Saturation field of competing exchange on a 2/7-depleted triangular lattice, J = (1, 1, 1, −2)

Spins 1/2 sit on an infinite triangular lattice with 2/7 of its sites removed. Its 2D cell has five sites (A1, A2, B1, B2, C), and A2(−1,0) is A2 shifted by (−1,0) cells. Each cell's ten bonds form four symmetry classes:
class 1, J₁ = 1: A1–A2, A1–A2(−1,0) (making chains)
class 2, J₂ = 1: A1–B1, A1–B1(−1,0), A2–B2, A2–B2(1,0) (making chains)
class 3, J₃ = 1: A1–B2, A2–B1 (making dimers)
class 4, J₄ = −2: B1–C, B2–C(0,−1) (making three-site paths)
H = Σ J Sᵢ·Sⱼ − h Σ Sᶻᵢ counts each bond once, with ħ = 1. Bound h*, the least h at which the fully polarized state is a ground state.

Bounds are rounded outwards (lower ones down, upper ones up). Gaps come from the printed bounds.

Let p₁, p₂, p₃, p₄ average the singlet projector Π = 1/4 − S·S by class, and n average ν = 1/2 − Sᶻ. A cell's energy exceeds the polarized state's by −2p₁ − 4p₂ − 2p₃ + 4p₄ + 5hn. Since 0 ≤ Πᵢⱼ ≤ νᵢ + νⱼ, and the antiferromagnetic couplings sum to 5 at A1, 3 at B1 and 0 at C, h* ≤ 5.

Give a magnon, or one flipped spin, the amplitudes u = −10, 10, 2, −2, 1 on A1, A2, B1, B2, C, changing sign with each step along the second axis. A bond's Π is then (Δu)²/2, and by class Σ(Δu)² is 2 × 20² = 800, 4 × 12² = 576, 2 × 8² = 128 and 2 × 1² = 2. So h* ≥ (800 + 576 + 128 − 2 × 2)/(2 × 209) = 750/209 > 3.588.

This optimized state lies below the polarized one for h under its entry, by interval arithmetic.
state | h* ≥
one magnon, with Bloch phases (0°, 180°) per cell | 3.591
A search for compact bound states of two, three or four magnons found none that beats one magnon.

Spread the coefficients of −2p₁ − 4p₂ − 2p₃ + 4p₄ + 5hn over a cluster to make an operator W, perhaps with added terms whose weights cancel over equivalent places. If W ≥ 0, then summing its symmetry copies shows that no state lies below the polarized one, so h* ≤ h. Here is one of 12 clusters tried with tuned weights, the best trade-off of bound and simplicity in its size range:
I, a triangle with one of its six neighbours: A1, A2, B2, C(0,−1)
The table has the best h at which a search by Newton's method certified each, to 0.001, with the number of free weights in brackets.
cluster | sites | equal weights | tuned weights | added pair terms | added three-site terms | gap relative to 3.591 | seconds
I | 4 | 3.912 | 3.592 (1) | none free | none free | 0.028% | 0.4

At h = 3.6, number the sites of I from 1 to 4 and share out these weights evenly:
Π, class 1, total −2: −2 over 1–2
Π, class 2, total −4: −4 over 2–3
Π, class 3, total −2: −2 over 1–3
Π, class 4, total 4: 4 over 3–4
ν, A sites, total 7.2: 2.8 over 1; 4.4 over 2
ν, B sites, total 7.2: 7.2 over 3
ν, C sites, total 3.6: 3.6 over 4
With 1 to 4 flipped spins, W's lowest levels are 0.0082, 3.3, 7.9, 18. Interval Cholesky factorization proves W ≥ 0.0081 outside the polarized state, where it vanishes, so h* ≤ 3.6. The table's 3.592 comes from a separate certificate at that h, with the weights tuned to seven decimals.

The best upper bound is the table's entry for I with tuned weights, whose certificate isn't printed. So 3.591 ≤ h* ≤ 3.592. The two sides are only 0.001 apart.